Two-sided bounds on the three lowest D levels of charges −3, −1, +6 with masses 2, 1, ∞

Particles 1, 2 and 3 have charges −3, −1, +6 and masses 2, 1, ∞, and move in continuous space. With ħ = 1,
H = p₁²/4 + p₂²/2 − 18/r₁ − 6/r₂ + 3/r₁₂,
where r₁ and r₂ are measured from particle 3.
The D sector has L = 2 and even parity. Its continuum starts at E∞ = −324, the 1s energy of the pair (1, 3). Enclose its lowest levels E₁ ≤ E₂ ≤ E₃, relative to the binding energies Bₖ = E∞ − Eₖ.

Bounds and the final ranges are rounded outwards (lower ends down, upper ends up). Gaps, shortfalls and percentages in the text come from the printed numbers, unless stated otherwise.

Dropping the repulsion. Removing the positive term 3/r₁₂ lowers every level and leaves the hydrogenic energies −324/n₁² − 18/n₂², of which those with both particles above 1s lie in the continuum. So E₁ ≥ −326.00000 (1s3d), E₂ ≥ −325.12500 (1s4d), E₃ ≥ −324.72000 (1s5d) and E₄ ≥ −324.50000 (1s6d). Particle 1's orbital is named first. The radial functions begin 1s ∝ exp(−36r₁), 3d ∝ r₂² exp(−2r₂), 4d ∝ r₂²(1 − 0.5r₂) exp(−1.5r₂), 5d ∝ r₂²(1 − 0.8r₂ + 0.137r₂²) exp(−1.2r₂) and 6d ∝ r₂²(1 − r₂ + (2/7)r₂² − (1/42)r₂³) exp(−r₂).

Bazley's projection. Part of the repulsion can be put back: summed over the lowest j of these states, Cauchy–Schwarz gives 1/r₁₂ ≥ Σ |m⟩(D⁻¹)ₘₙ⟨n| with Dₘₙ = ⟨m|r₁₂|n⟩. For 1s3d, 1s4d, 1s5d and 1s6d,
D ≈ [1.75, −0.564, −0.221, −0.130; −0.564, 3.50, −1.03, −0.405; −0.221, −1.03, 5.75, −1.58; −0.130, −0.405, −1.58, 8.50],
3D⁻¹ ≈ [1.85, 0.353, 0.155, 0.0739; 0.353, 0.988, 0.216, 0.0926; 0.155, 0.216, 0.601, 0.124; 0.0739, 0.0926, 0.124, 0.382],
whose diagonal keeps 93%, 87%, 83% and 76% of their mean repulsions 2.00, 1.13, 0.720 and 0.500. Adding such a matrix, unrounded, to the j energies and diagonalizing gives the bounds below, for some of the j tried. States left out keep their energies, and are named in brackets where they set a bound.
j | up to | E₁ ≥ | E₂ ≥ | E₃ ≥ | E₄ ≥
1 | 1s3d | −325.12500 (1s4d) | −324.72000 (1s5d) | −324.50000 (1s6d) | −324.36735 (1s7d)
2 | 1s4d | −324.72000 (1s5d) | −324.50000 (1s6d) | −324.49823 | −324.36735 (1s7d)
3 | 1s5d | −324.50075 | −324.50000 (1s6d) | −324.36735 (1s7d) | −324.28125 (1s8d)
4 | 1s6d | −324.50075 | −324.36735 (1s7d) | −324.28163 | −324.28125 (1s8d)
5 | 1s7d | −324.50075 | −324.28166 | −324.28125 (1s8d) | −324.22223 (1s9d)
6 | 1s8d | −324.50075 | −324.28166 | −324.22223 (1s9d) | −324.18024
7 | 1s9d | −324.50075 | −324.28166 | −324.18024 | −324.18000 (1s10d)
8 | 1s10d | −324.50075 | −324.28166 | −324.18024 | −324.14877 (1s11d)
9 | 1s11d | −324.50075 | −324.28166 | −324.18024 | −324.12515
15 | 1s17d | −324.50074 | −324.28166 | −324.18024 | −324.12515

Temple and Lehmann. Take the bound on E₄, rounded down, as ρ = −324.1252. No level lies between E₃ and ρ, so (H − E₃)(H + 324.1252) ≥ 0. Any ψ with ⟨H⟩ < −324.1252 and variance σ² then gives E₃ ≥ ⟨H⟩ − σ²/(−324.1252 − ⟨H⟩). Temple's bound uses the third Rayleigh–Ritz function, and Lehmann's the function that maximizes the right-hand side, among
ψ = [w₂²P(Ω) + w₁w₂P(Ω − 2) + w₁²P(Ω − 4)] exp(−36r₁ − 0.6r₂) + [w₂²P(Ω − 1) + w₁w₂P(Ω − 2)] exp(−36r₁ − 2.2r₂) + [w₂²P(Ω − 2) + w₁w₂P(Ω − 3)] exp(−36r₁ − 8.3r₂),
where wⱼ = xⱼ + iyⱼ, and each P(n) is any polynomial of degree n in r₁, r₂, r₁₂ (absent for n < 0). For φ = w₂² exp(−36r₁ − 0.6r₂), with θᵢ the angle at particle i,
Hφ/φ ≈ −324.18 − 4.2/r₂ + 3/r₁₂,
[H, r₁₂]φ/φ ≈ −3.5/r₁₂ + 18 cos θ₁ + 0.6 cos θ₂ + 2w₁/(w₂r₁₂),
so a factor 1 + 2r₁₂ cancels φ's pole at r₁₂ = 0. The table gives the Ritz upper bound, that function's variance, the two lower bounds, and the gap from Lehmann to Ritz.
Ω | terms | Ritz | σ² | Temple | Lehmann | gap/B₃ | seconds
1 | 5 | −323.50 | 1.49 | – | – | – | 0.01
2 | 17 | −324.18000 | 3.20e-5 | −324.18059 | −324.18048 | 0.0027 | 0.03
3 | 43 | −324.1800002 | 3.12e-6 | −324.180058 | −324.180046 | 2.5e-4 | 0.09
4 | 90 | −324.18000027 | 3.37e-7 | −324.1800065 | −324.1800050 | 2.6e-5 | 0.2
5 | 165 | −324.1800002704 | 4.00e-8 | −324.18000101 | −324.18000092 | 3.6e-6 | 0.8
6 | 275 | −324.1800002704 | 1.23e-8 | −324.18000050 | −324.18000046 | 1.1e-6 | 3
Up to Ω = 1 the Ritz value exceeds −324.1252, so no lower bound is given. Interval arithmetic certifies −324.18000046 ≤ E₃ ≤ −324.1800002704, and the upper bound gives the scale B₃ ≈ 0.1800.

A certificate of 10 terms:
ψ = (1 − 0.4r₂ + 0.0343r₂² + 0.000572r₁r₂ − 0.000572r₁r₁₂) w₂² exp(−36r₁ − 0.6r₂) + (0.0104r₁₂ − 0.229r₁r₂ + 0.229r₁r₁₂) w₂² exp(−36r₁ − 2.2r₂) + (−0.637r₂ + 0.664r₁₂) w₂² exp(−36r₁ − 8.3r₂)
has ⟨H⟩ ≈ −324.180001 and σ² ≈ 5.69e-6. Subtracting 5.69e-6/0.054801 gives E₃ ≥ −324.18011, which is 6.1e-4 B₃ short of the upper bound. Refitting without each term in turn, with unrounded coefficients, multiplies the shortfall by 800, 890, 980, 1.2, 1.2, 3.2, 4.2, 4.2, 1.4, 2.3.

Where the slack in E₃ is. By quadrature, each range of the larger distance holds these shares of the Ritz function's probability and variance:
max(r₁, r₂) | probability at Ω = 4 | σ² at Ω = 2 | σ² at Ω = 4
below 0.01 | < 0.1% | < 0.1% | < 0.1%
0.01 to 0.4 | < 0.1% | 11.1% | 43.6%
0.4 to 10 | 25.5% | 88.7% | 53.7%
10 to 30 | 74.5% | 0.2% | 2.7%
above 30 | < 0.1% | < 0.1% | < 0.1%

Level 2. The lower bound on E₃, rounded down, now serves as ρ = −324.181, with
ψ = [w₂²P(Ω) + w₁w₂P(Ω − 2) + w₁²P(Ω − 4)] exp(−36r₁ − 0.75r₂) + [w₂²P(Ω − 1) + w₁w₂P(Ω − 2)] exp(−36r₁ − 2.5r₂) + [w₂²P(Ω − 2) + w₁w₂P(Ω − 3)] exp(−36r₁ − 8.3r₂). Its first term has Hφ/φ ≈ −324.28 − 3.75/r₂ + 3/r₁₂.
Ω | terms | Ritz | σ² | Temple | Lehmann | gap/B₂ | seconds
1 | 5 | −324.2812 | 1.44e-4 | −324.2827 | −324.2827 | 0.0053 | 0.01
2 | 17 | −324.28125 | 5.40e-5 | −324.28179 | −324.28168 | 0.0015 | 0.03
3 | 43 | −324.281250 | 3.55e-6 | −324.281286 | −324.281279 | 1.0e-4 | 0.08
4 | 90 | −324.2812505 | 3.75e-7 | −324.2812543 | −324.2812534 | 1.0e-5 | 0.2
5 | 165 | −324.28125050 | 5.63e-8 | −324.28125107 | −324.28125100 | 1.8e-6 | 0.7
6 | 275 | −324.28125050 | 1.85e-8 | −324.28125069 | −324.28125065 | 5.3e-7 | 3
So −324.28125065 ≤ E₂ ≤ −324.28125050, and the upper bound gives the scale B₂ ≈ 0.2813.

A certificate of 9 terms:
ψ = (1 − 0.25r₂ + 0.00021r₁r₂r₁₂ − 0.00021r₁r₁₂²) w₂² exp(−36r₁ − 0.75r₂) + (0.018r₁₂ − 0.38r₁r₂ + 0.38r₁r₁₂) w₂² exp(−36r₁ − 2.5r₂) + (−0.49r₂ + 0.52r₁₂) w₂² exp(−36r₁ − 8.3r₂)
has ⟨H⟩ ≈ −324.2812504 and σ² ≈ 4.97e-6. Subtracting 4.97e-6/0.1002504 gives E₂ ≥ −324.281300, which is 1.8e-4 B₂ short of the upper bound. Refitted without each term in turn, the shortfall grows by factors of 3600, 4300, 1.3, 1.3, 5.9, 8.1, 8.1, 1.5, 2.5.

Lehmann's bound on E₂ at Ω = 4, with other proved values of ρ, each rounded down, and its shortfall from the upper bound −324.28125050:
level that ρ bounds, and how | ρ | E₂ ≥ | shortfall/B₂
E₃, Bazley, j = 5 | −324.28125 | −324.50 | 0.78
E₃, as above | −324.181 | −324.2812534 | 1.0e-5
Lehmann's method can also skip a level. Bazley gives E₄ ≥ −324.126, and if (H − E)(H + 324.126) is negative on a two-dimensional space, then two levels lie in between, so E₂ > E. At Ω = 4 that gives E₂ ≥ −324.2812524, and cuts the shortfall from 1.0e-5 to 6.8e-6 B₂.

Level 1. The lower bound on E₂, rounded down, now serves as ρ = −324.282, with
ψ = [w₂²P(Ω) + w₁w₂P(Ω − 2) + w₁²P(Ω − 4)] exp(−36r₁ − 1.3r₂) + [w₂²P(Ω − 1) + w₁w₂P(Ω − 2)] exp(−36r₁ − 4.3r₂) + [w₂²P(Ω − 2) + w₁w₂P(Ω − 3)] exp(−36r₁ − 14r₂). Its first term has Hφ/φ ≈ −324.845 − 2.1/r₂ + 3/r₁₂.
Ω | terms | Ritz | σ² | Temple | Lehmann | gap/B₁ | seconds
0 | 1 | −324.45 | 0.0313 | −324.64 | −324.64 | 0.38 | 0.01
1 | 5 | −324.4969 | 0.00565 | −324.524 | −324.5035 | 0.013 | 0.01
2 | 17 | −324.49987 | 7.65e-4 | −324.5034 | −324.50022 | 7.0e-4 | 0.04
3 | 43 | −324.499997 | 3.96e-5 | −324.50018 | −324.500010 | 2.6e-5 | 0.1
4 | 90 | −324.50000100 | 1.27e-6 | −324.5000069 | −324.50000187 | 1.7e-6 | 0.3
5 | 165 | −324.500001060 | 4.49e-8 | −324.50000127 | −324.500001149 | 1.8e-7 | 1
At Ω = 2, by the unrounded values, Lehmann gives up about 3.9e-4 in ⟨H⟩ to cut σ² from 7.65e-4 to 1.60e-4. So −324.500001149 ≤ E₁ ≤ −324.500001060, and the upper bound gives the scale B₁ ≈ 0.5000.

A certificate of 8 terms:
ψ = (1 + 0.4r₂ − 0.039r₁r₂ + 0.039r₁r₁₂ + 0.014r₂³) w₂² exp(−36r₁ − 1.3r₂) + (−1.6r₁r₂ + 0.16r₂r₁₂ + 1.6r₁r₁₂) w₂² exp(−36r₁ − 4.3r₂)
has ⟨H⟩ ≈ −324.499985 and σ² ≈ 5.30e-5. Subtracting 5.30e-5/0.217985 gives E₁ ≥ −324.50023, which is 4.6e-4 B₁ short of the upper bound. Refitted without each term in turn, the shortfall grows by factors of 150, 68, 2.3, 2.3, 13, 1.5, 2.1, 1.5.

Uncertified moments of three trial functions for E₁, where a cusp is the mean logarithmic slope of ψ at contact:
function | Ritz, Ω = 2 | Lehmann, Ω = 2 | Ritz, Ω = 5
⟨r₁⟩ | 0.04167 | 0.04167 | 0.04167
⟨r₂⟩ | 3.480 | 3.391 | 3.500
⟨r₁₂⟩ | 3.480 | 3.391 | 3.500
⟨1/r₁₂⟩ | 0.3342 | 0.3417 | 0.3333
cusp in r₁ (Kato's value: −36) | −36.00 | −36.00 | −36.00

Bazley's slack. At j = 15, with an eigenvector of about 0.731 1s4d − 0.667 1s3d − 0.14 1s5d − 0.0016 1s6d + …, the bound E₁ ≥ −324.50074 falls short of the best upper bound by 0.0015 B₁. By the unrounded bounds, adding the single state 2p2p recovers 2.4% of the shortfall, 2s3d 0.0053%, 2p3p 3.0% and 3p2p 0.37%. Adding 3d2s or 3s3d recovers under 0.001%. These gains needn't add, and these states together recover 4.9%.

What follows. Far out, particle 2 feels −3/r, so B = 4.5/ν² defines an effective quantum number ν. The last 3 columns show how far each lower bound falls short of the best upper one, divided by that level's scale.
k | Bₖ | ν | no repulsion | Bazley | Lehmann
1 | 0.500001060 to 0.500001149 | 2.999996 to 2.999997 | 3.0 | 0.0015 | 1.8e-7
2 | 0.28125050 to 0.28125065 | 3.999995 to 3.999997 | 3.0 | 0.0015 | 5.3e-7
3 | 0.1800002704 to 0.1800004600 | 4.999993 to 4.999997 | 3.0 | 0.0013 | 1.1e-6